Particular solutions in a convex quadrilateral

The vertices are A(0, 0), B(6, 0), C(7, 1) and D(1, 2), anticlockwise. Enclose the lowest eigenvalues of the continuum −∇² with hard walls.

Bounds are rounded outwards (lower ones down, upper ones up), and the relative error ε is rounded up.

In polar coordinates about a corner, with θ = 0 on the next side and continuous across the polygon, write [ν] = J_ν(1.94r) sin νθ. If ν is a multiple of 180°/angle, this vanishes on both adjacent sides. The sum u of the terms below solves −∇²u = 1.94²u exactly, and is fitted to be small on the walls. Every fit starts from an accurate finite-element estimate of the level.

corner | angle | terms | r, θ at (2.2, 0.8) | value there
A | 63.43° | 0.12[2.838] + 0.02[5.675] | 2.341, 20.0° | 0.0433
B | 135° | 0.03[4/3] − 0.09[8/3] + 0.46[4] − 0.03[16/3] + 1.16[20/3] + 0.08[8] | 3.883, 123.1° | 0.3481
C | 54.46° | 0.27[3.305] − 0.24[6.610] | 4.804, 11.8° | −0.0937
D | 107.10° | 1.12[1.681] − 1.06[3.361] + 0.53[5.042] − 0.12[6.723] | 1.697, 71.6° | 0.7009

side | u at its midpoint, corner by corner | proved bound on its size along the side
AB | −0.104 + 0.084 = −0.020 | 0.033
BC | −0.0001 − 2×10⁻⁵ ≈ −0.0001 | 0.014
CD | −0.022 + 0.052 = 0.030 | 0.037
DA | −0.064 + 0.075 = 0.011 | 0.021

On the disc of radius 0.8 about (2.2, 0.8), the angular mean of u is 0.999 J₀(1.94r), whose square integrates to 0.999²π×0.8²(J₀² + J₁²), with J₀ = 0.483 and J₁ = 0.565 at the rim. So ‖u‖ ≥ 1.05. Then ε = (wall maximum)√area/‖u‖ ≤ 0.037√9.5/1.05 ≤ 0.11, and Moler–Payne puts a level between 1.94²/(1 ± ε), in [3.39, 4.23]. It is λ₁, since finite elements prove λ₂ ≥ 5.28. Longer sums, with the wavenumber refitted, give:

terms | relative error ε | lower | upper | time
16 | 0.039 | 3.66 | 3.97 | 0.2 s
24 | 0.0019 | 3.802 | 3.817 | 0.2 s
32 | 7.2×10⁻⁵ | 3.80908 | 3.80964 | 0.2 s
40 | 2.5×10⁻⁶ | 3.809350 | 3.809370 | 0.3 s
48 | 2.6×10⁻⁷ | 3.8093591 | 3.8093612 | 0.4 s

With one corner left out and all 32 terms placed at the others, ε is 0.0057 without D (ν = 1.681), 0.0015 without C (ν = 3.305), 0.0013 without B (ν = 4/3) and 0.00021 without A (ν = 2.838).

Higher levels are enclosed in the same way, and numbered by finite-element bounds on their neighbours.

level | the one before ≤ | the next ≥ | ε, 48 terms | enclosure
2 | 3.81 | 6.90 | 2.5×10⁻⁶ | 5.346335 to 5.346363
3 | 5.35 | 8.82 | 1.7×10⁻⁵ | 7.00370 to 7.00395
4 | 7.01 | 11.1 | 0.00052 | 8.9981 to 9.0076